A one-dimensional complex ABC with contact forces

The real line holds one particle A of mass 5 and charge −1, one particle B of mass 3 and charge 1 and one particle C of mass 1 and charge 1. H = Σpᵢ²/2mᵢ + Σgᵢⱼδ(xᵢ − xⱼ) over three pairs (ħ = 1), with the charges' products g(AB) = −1, g(AC) = −1 and g(BC) = 1. Is ABC stable, and where is the bottom E of its spectrum?

Decimal bounds, including those on the margin of stability, are rounded outwards (lower ones down, upper ones up). Percentages come from the printed bounds.

A pair of reduced mass μ has the cusp exp(−κ|x|), with κ = −μg: κ(AB) = 1 × 15/8 = 15/8, κ(AC) = 1 × 5/6 = 5/6 and κ(BC) = −1 × 3/4 = −3/4. So AB is bound at −½ × 15/8 × 1 = −15/16 and AC is bound at −½ × 5/6 × 1 = −5/12.

Hall–Post: the internal kinetic energy is the sum of the pairs' relative ones with weights (mᵢ + mⱼ)/9, and each weight divides that pair's energy. Dropping the BC repulsion leaves E ≥ −(15/16)/(8/9) − (5/12)/(2/3) = −215/128 ≥ −1.6797.

Barta: E is at least the least Hψ/ψ of any positive ψ. The product ψ of the three cusps cancels every δ, and decays in each gap at the rate a = Σκ of the pairs spanning it. With vᵢ = −∂ᵢ ln ψ/mᵢ, the three orderings up to reflection have
ordering | a | v | Hψ/ψ = −Σ½mv² | probability
ABC | 65/24, 1/12 | −13/24, 7/8, 1/12 | −845/1152 − 147/128 − 1/288 = −181/96 | 27/94
ACB | 65/24, 9/8 | −13/24, 19/12, 3/8 | −845/1152 − 361/288 − 27/128 = −211/96 | 1/47
BAC | 9/8, 1/12 | −3/8, 5/24, 1/12 | −27/128 − 125/1152 − 1/288 = −31/96 | 65/94
The least value, in ACB, proves E ≥ −211/96 ≥ −2.1980. The probabilities go as 1/Πa, and averaging gives E ≤ −1831/2256 ≤ −0.8116.

The v need not be a gradient. Squaring ∂ᵢ + mᵢvᵢ proves E ≥ −max Σ½mv² whenever the separation speeds of two neighbours, before and after their exchange, add up to at least −2g: 2 for AB, 2 for AC and −2 for BC. The optimum rounds to this, with v reversed and negated in mirror images.
ordering | v | Σ½mv²
ABC | −0.4, 0.67, 0 | 1.07335
ACB | −0.27, 1.33, 0 | 1.0667
BAC | −0.66, 0.27, 0.67 | 1.0601
In BAC, for instance, BA has 0.93 + 1.07 = 2 with ABC and AC has 0.4 + 1.6 = 2 with BCA. Hence E ≥ −1.07335.

For an upper bound, let the rate in a gap depend freely on the two groups that it separates: a = 2.3 for A–BC, 1.7 for B–AC and 0.23 for C–AB.
ordering | probability | v | Σ½mv² | contacts Σga
ABC | 0.4019 | −0.46, 0.69, 0.23 | 1.270 | −2.3 + 0.23 = −2.07
ACB | 0.0544 | −0.46, 0.6, 17/30 | 1.191 | −2.3 + 1.7 = −0.6
BAC | 0.5437 | −17/30, 0.294, 0.23 | 0.7242 | −1.7 − 0.23 = −1.93
The unrounded entries give E ≤ −0.9451, and sums of 3, 8 and 24 such functions give −0.9588, −0.9761 and −0.9778 (0.35 s).

Against E ≤ −0.9778, relative gaps are 72% for Hall–Post, 125% for Barta and 9.1% for the unrounded v, whose bound is −1.0667 (5 ms). Dropping the BC repulsion lowers that to −1.373. Uncertified, the optimum's multipliers (and the trial state) give probability 0.400 (0.506) to BAC, 0.400 (0.421) to ABC and 0.200 (0.073) to ACB, while ⟨δ⟩ is 1.60 (1.80) for AB, 0.53 (0.34) for AC and under 0.01 (0.18) for BC.

Thresholds are −15/16 for C + AB, −5/12 for B + AC and 0 for A + BC. So ABC is stable, by at least 0.0403 and at most 0.1292, against C + AB.